Weighted Anderson clusters for the spin-1 Heisenberg chain with biquadratic exchange

Each site n ∈ ℤ has a spin Sₙ of length 1 (ħ = 1), and

H = Σₙ [Sₙ·Sₙ₊₁ − 0.25 (Sₙ·Sₙ₊₁)²].

Bound the ground-state energy per site, e, by sharing each coupling among its copies in a finite cluster, equally and then optimally.

Gaps come from the printed, rounded bounds.

If the translates of K add up to H, then e is at least K's lowest level. All bounds are verified and rounded outwards. On S₁S₂, equal shares give

K = S₁·S₂ − (1/4) (S₁·S₂)².

The sectors of K begin at −3 for total spin 0 (1 multiplet), −1.25 for 1 (1) and 0.75 for 2 (1). So e ≥ −3.

On S₁…S₅, equal shares give

K = (1/4) (S₁·S₂ + S₂·S₃ + S₃·S₄ + S₄·S₅) − (1/16) [(S₁·S₂)² + (S₂·S₃)² + (S₃·S₄)² + (S₄·S₅)²].

The lowest sectors of K begin at −1.830 for total spin 0 (6 multiplets), −2.126 for 1 (15), −1.608 for 2 (15) and −1.003 for 3 (10). So e ≥ −2.126.

The lowest multiplet has ⟨S₁·S₂⟩ = −1.64, ⟨S₂·S₃⟩ = −1.24, ⟨S₃·S₄⟩ = −1.24 and ⟨S₄·S₅⟩ = −1.64; ⟨(S₁·S₂)²⟩ = 3.08, ⟨(S₂·S₃)²⟩ = 2.40, ⟨(S₃·S₄)²⟩ = 2.40 and ⟨(S₄·S₅)²⟩ = 3.08. To first order, moving part of a positive coupling to a copy with a higher mean, or of a negative coupling to a copy with a lower mean, raises the level. Optimizing and rounding gives

K = 0.15 S₁·S₂ + 0.35 S₂·S₃ + 0.35 S₃·S₄ + 0.15 S₄·S₅ − 0.05 (S₁·S₂)² − 0.075 (S₂·S₃)² − 0.075 (S₃·S₄)² − 0.05 (S₄·S₅)².

The lowest sectors of K begin at −1.895 for total spin 0, −2.083 for 1, −1.746 for 2 and −1.372 for 3. So e ≥ −2.083.

Matrix-product states of bond dimension χ give e ≤ −1.911 (χ = 2), −1.982 (χ = 4), −2.012 (χ = 8), −2.014 (χ = 16) and −2.015 (χ = 32 to 48). The table has each cluster's lower bound with equal shares, that level's total spin, and the bound with optimized shares. A gap is the distance to −2.015 as a fraction of that bound's depth below the infinite-temperature energy of −1/3.

cluster | states | equal shares | total spin | gap | optimized | gap | time
S₁S₂ | 9 | −3 | 0 | 59% | −3 | 59% | 0.01 s
S₁S₂S₃ | 27 | −2.186 | 1 | 10% | −2.186 | 10% | 0.01 s
S₁…S₄ | 81 | −2.295 | 0 | 17% | −2.186 | 10% | 0.02 s
S₁…S₅ | 243 | −2.126 | 1 | 6.6% | −2.083 | 4.0% | 0.1 s
S₁…S₆ | 729 | −2.168 | 0 | 9.1% | −2.083 | 4.0% | 0.2 s
S₁…S₇ | 2187 | −2.097 | 1 | 4.9% | −2.051 | 2.1% | 0.3 s
S₁…S₈ | 6561 | −2.118 | 0 | 6.1% | −2.050 | 2.1% | 3 s
S₁…S₉ | 19683 | −2.079 | 1 | 3.8% | −2.036 | 1.2% | 5 s

So −2.036 ≤ e ≤ −2.015. The lower bound comes from the row S₁…S₉, whose shares are listed below. Optimized, S₁…S₇ already beats the −2.079 of nine spins with equal shares. On S₁…S₇ optimizing gains 0.046. With the rest kept equal, reweighting Sₙ·Sₙ₊₁ alone recovers 98% of the unrounded gain; (Sₙ·Sₙ₊₁)² alone, 79% (separate gains need not add up).

On S₁…S₉, the rounded shares below, listed from left to right, prove e ≥ −2.036. At the optimum, some state of the lowest level gives all copies of a term one mean. The means are uncertified.

term | copies' means at equal shares | new shares | common mean at the optimum | trial state
Sₙ·Sₙ₊₁ | −1.70, −1.15, −1.45, −1.33, −1.33, −1.45, −1.15, −1.70 | 0.02, 0.11, 0.16, 0.21, 0.21, 0.16, 0.11, 0.02 | −1.391 | −1.383
(Sₙ·Sₙ₊₁)² | 3.21, 2.28, 2.69, 2.50, 2.50, 2.69, 2.28, 3.21 | −0.02, −0.02, −0.04, −0.045, −0.045, −0.04, −0.02, −0.02 | 2.578 | 2.528

Periodic rings have the uncertified energies per site −2.0499 for 8 sites (below [−2.036, −2.015]), −1.9672 for 9 (above) and −2.0357 for 10 (inside).

With coupling J on (Sₙ·Sₙ₊₁)², the cluster S₁…S₅ has these rounded best shares. The upper bounds use χ ≤ 16.

J | equal-share bound | shares of Sₙ·Sₙ₊₁ | (Sₙ·Sₙ₊₁)² | e ≥ | e ≤
−0.125 | −1.788 | 0.14, 0.36, 0.36, 0.14 | −0.04, −0.0225, −0.0225, −0.04 | −1.755 | −1.703
−0.375 | −2.471 | 0.1, 0.4, 0.4, 0.1 | −0.1, −0.0875, −0.0875, −0.1 | −2.419 | −2.333
−0.5 | −2.821 | 0.1, 0.4, 0.4, 0.1 | −0.1, −0.15, −0.15, −0.1 | −2.761 | −2.658
−0.75 | −3.530 | 0.15, 0.35, 0.35, 0.15 | −0.15, −0.225, −0.225, −0.15 | −3.449 | −3.322